Certifying the spin gap of an 11-site piece of the triangular lattice in the Hubbard model

The sites, with one orbital each, lie on a triangular grid:

 1   2       3
   4   5   6   7
         8       9
          10  11

The 15 nearest-neighbour bonds are 1–2, 4–5–6–7, 10–11, 1–4, 2–4, 2–5, 3–6, 3–7, 5–8, 6–8, 7–9, 8–10 and 9–11. The Hamiltonian is H = −t Σ hᵢⱼ + U Σ nᵢ↑nᵢ↓, where hᵢⱼ = Σσ (c†ᵢσ cⱼσ + h.c.) hops along a bond. Here t = −1 and U = 3, so energies are in units of |t|.

For six electrons in this finite lattice model, E(S) is the lowest energy with total spin S. Which spin lies lowest, and by how much?

Bounds are rounded outwards (lower ones down, upper ones up). Gaps and ratios come from the rounded numbers.

The one-electron levels are −2, −1.9383, −1.4142, −1 (twice), −0.6033, 0, 1.2495, 1.4142, 2.2493 and 3.0428, so six free electrons close a shell below a gap of 0.4142.

S | multiplets | free electrons | E(S) ≤ (Lanczos vector)
0 | 9,075 | −10.71 | −8.9785
1 | 13,068 | −10.29 | −8.9401
2 | 4,620 | −9.35 | −8.5752
3 | 462 | −7.96 | −7.9557

The trial states suggest Δ = E(1) − E(0) ≈ 0.0384, but a positive lower bound on Δ needs a lower bound on E(1) above −8.9785. We minimize ⟨H⟩ over moments for which ⟨A†B⟩ is a positive semidefinite matrix, and verify the dual solution in interval arithmetic. The sector enters as ⟨A†Z⟩ = 0 for Z = Σnᵢ − 6 and the total Sᶻ − S and S⁺, which annihilate a multiplet's top state. Moments are averaged over the symmetry (2↔4). Rung 0 draws A and B from 1, cᵢσ, nᵢ, nᵢ↑nᵢ↓, cᵢ↑cᵢ↓ and the spins Sᵢ, and each later rung adds a family, all together with adjoints, spin-rotated images and i ↔ j.

rung | added | moments | seconds | E(0) ≥ | E(1) ≥ | Δ ≥ | Δ ≤
0 | – | 341 and 625 | 0.3 | −10.7051 | −10.2909 | −1.3124 | 1.7650
1 | nᵢ↓cᵢ↑ on the 11 sites | 478 and 899 | 0.7 | −9.6989 | −9.5751 | −0.5966 | 0.7588
2 | Sᶻᵢcⱼ↑ + S⁻ᵢcⱼ↓ on the 15 bonds | 1150 and 2311 | 6.5 | −9.3057 | −9.2153 | −0.2368 | 0.3656
3 | c†ᵢσ cⱼσ′ and cᵢσ cⱼσ′ on the 15 bonds | 1867 and 4217 | 29 | −9.2632 | −9.1515 | −0.1730 | 0.3231

No rung proves Δ > 0: the last leaves 0.2114 between the bounds on E(1), which is 5.5 times the expected gap. The differences of each rung's two lower bounds, 0.1238, 0.0904 and 0.1117 from rung 1 on, are only estimates. At rung 1, a rotation-invariant mixture with only ⟨S²⟩ ≥ 2 has 478 moments and gives E(1) ≥ −9.6989, a loss of 0.1238. Keeping Sᶻ = 1 but dropping the condition on S⁺ gives −9.5751, with no loss at these digits.

Some uncertified moments at rung 3, beside the symmetry-averaged trial states', are:

moment | S = 0, optimum | S = 0, trial | S = 1, optimum | S = 1, trial
⟨Sᶻ₁⟩ | 0.000 | 0.000 | 0.051 | 0.018
⟨Sᶻ₂⟩ | 0.000 | 0.000 | 0.198 | 0.251
⟨Sᶻ₃⟩ | 0.000 | 0.000 | 0.185 | 0.207
⟨Sᶻ₅⟩ | 0.000 | 0.000 | 0.030 | −0.004
⟨Sᶻ₆⟩ | 0.000 | 0.000 | 0.110 | 0.102
⟨Sᶻ₇⟩ | 0.000 | 0.000 | 0.097 | 0.099
⟨Sᶻ₈⟩ | 0.000 | 0.000 | 0.063 | 0.065
⟨Sᶻ₉⟩ | 0.000 | 0.000 | 0.035 | 0.036
⟨h₁₂⟩ | −0.676 | −0.579 | −0.618 | −0.584
⟨h₂₄⟩ | 0.073 | −0.547 | −0.276 | −0.548
⟨h₂₅⟩ | −0.775 | −0.687 | −0.700 | −0.689
⟨h₃₆⟩ | −0.675 | −0.584 | −0.605 | −0.575
⟨h₃₇⟩ | −0.670 | −0.537 | −0.570 | −0.539
⟨h₅₆⟩ | −0.598 | −0.669 | −0.603 | −0.654
⟨h₅₈⟩ | −0.510 | −0.593 | −0.532 | −0.588
⟨h₆₇⟩ | −0.387 | −0.424 | −0.479 | −0.428
electrons per orbital at −1.9383 | 1.778 | 1.793 | 1.697 | 1.784
electrons per orbital at −1.4142 | 1.314 | 0.992 | 1.085 | 0.984
electrons per orbital at −1.0000 | 0.409 | 0.587 | 0.586 | 0.590
electrons per orbital at −0.6033 | 0.117 | 0.100 | 0.117 | 0.103

For other values of U the first rungs give these lower bounds on Δ.

U | E(0) ≤ | E(1) ≤ | difference | rung 1 | rung 2
−8 | −27.115 | −22.129 | 4.986 | 3.237 | 3.608
−2 | −13.308 | −12.368 | 0.940 | 0.361 | 0.542
1 | −9.886 | −9.667 | 0.219 | 0.053 | 0.140
2 | −9.319 | −9.234 | 0.085 | −0.333 | −0.105
4 | −8.780 | −8.737 | 0.043 | −0.761 | −0.296
8 | −8.384 | −8.351 | 0.033 | −1.092 | −0.428
16 | −8.137 | −8.130 | 0.007 | −1.296 | −0.528